Bounds along a uniform stretch of C₃¹⁶⁺ (isosceles triangle with apex angle 90°)

Two electrons move in the continuum around fixed nuclei: C(1) and C(3) are each a distance R from C(2), at an angle of 90°. In atomic units Ĥ = h₁ + h₂ + 1/r₁₂ + 97.4558…/R, with h = −∇²/2 − 6/r_C(1) − 6/r_C(2) − 6/r_C(3), and the last term of Ĥ is the Coulomb energy among the centres. The point group is C2v, with C(1) at (0, 0.71, −0.24)R, C(2) at (0, 0, 0.47)R and C(3) at (0, −0.71, −0.24)R. Enclose the lowest singlet and triplet at R = 0.3, 0.5 and 1, and the two-electron levels between those sizes.

Bounds are rounded outwards (lower ones down, upper ones up), with a²L rounded down and the tangents' coefficients up. Gaps come from the printed numbers.

Certified lower bounds on the lowest few levels of h are:

R | 1a₁ | 1b₂ | 2a₁ | 3a₁ | 1b₁
0.3 | −61.783 | −42.802 | −36.459 | −24.031 | −29.304
0.5 | −44.843 | −36.914 | −33.975 | −21.115 | −23.648
1 | −30.375 | −28.364 | −28.290 | −17.476 | −16.179

The electrons' repulsion is positive, so filling those levels gives a lower bound, called bare. Bazley's bound restores part of the repulsion, by the Cauchy–Schwarz inequality 1/r₁₂ ≥ (Q r₁₂ Q)⁻¹ on a set Q of orbital pairs. Correlated Gaussians give the upper bound. If that lies below Bazley's bound ρ on the next level of the same symmetry (or a later one, if several are treated together), their residual, weighted by the inverse kinetic energy, gives a third lower bound (Temple and Lehmann). The lowest singlet has no node and so is totally symmetric, while for other spins the lower bounds are taken over every symmetry and Gaussians are tried in the likeliest. The leading configurations' weights are uncertified. These first tables omit the Coulomb energy among the centres, and give in brackets the gap to the upper bound as a share of the trial function's mean electron repulsion W.

R | lowest singlet found | W | bare | Bazley | ρ | best enclosure
0.3 | ¹A₁ (1a₁)² over 99% | 4.021 | −123.566 | −119.692 (7.2%) | −94.67 | [−119.4036624, −119.4035899] (0.0018%)
0.5 | ¹A₁ (1a₁)² 99% | 2.864 | −89.686 | −86.863 (6.1%) | −75.84 | [−86.688518, −86.688326] (0.0067%)
1 | ¹A₁ (1a₁)² 59%, 1a₁ 2a₁ 39% | 1.558 | −60.750 | −58.400 (18%) | −56.76 | [−58.12419, −58.12191] (0.15%)

R | lowest triplet found | W | bare | Bazley | ρ | best enclosure
0.3 | ³B₂ 1a₁ 1b₂ over 99% | 2.542 | −104.585 | −102.059 (3.0%) | −79.05 | [−101.982191, −101.982066] (0.0049%)
0.5 | ³B₂ 1a₁ 1b₂ over 99% | 1.792 | −81.757 | −79.968 (1.7%) | −69.21 | [−79.938283, −79.938129] (0.0086%)
1 | ³B₂ 1a₁ 1b₂ over 99% | 1.006 | −58.739 | −57.730 (18%) | −55.9 | [−57.551505, −57.550696] (0.080%)

R | triplet − singlet with Bazley's bounds | with the best
0.3 | [17.3445899, 17.709934] | [17.4213989, 17.4215964]
0.5 | [6.720326, 6.924871] | [6.750043, 6.750389]
1 | [0.39191, 0.849304] | [0.570405, 0.573494]

Scaling lengths by R turns R²Ĥ into a kinetic energy plus R times a fixed potential, so for the total energy R²E is concave. At each size a, adding the centres' unrounded energy gives totals L ≤ E ≤ U. Chords of a²L bound R²E from below, and the trial function, of kinetic energy T, gives the tangent a²T + a(U − T)R from above. U is raised by 0.0001, which covers the rounding of T for R ≥ a/2.

a | singlet [L, U] | T | a²L | tangent | halfway to the next size
0.3 | [205.4491, 205.4494] | 47.0160 | 18.4904 | 4.2315 + 47.5301R | E(0.4) ∈ [142.3, 145.2]
0.5 | [108.2231, 108.2235] | 31.6688 | 27.0557 | 7.9172 + 38.2774R | E(0.75) ∈ [59.0, 65.2]
1 | [39.3316, 39.3341] | 31.3568 | 39.3316 | 31.3568 + 7.9773R | —

a | triplet [L, U] | T | a²L | tangent | halfway to the next size
0.3 | [222.8706, 222.8709] | 57.3188 | 20.0583 | 5.1587 + 49.6657R | E(0.4) ∈ [152.5, 156.2]
0.5 | [114.9734, 114.9737] | 39.6538 | 28.7433 | 9.9135 + 37.6600R | E(0.75) ∈ [61.0, 67.9]
1 | [39.9043, 39.9053] | 34.7546 | 39.9043 | 34.7546 + 5.1507R | —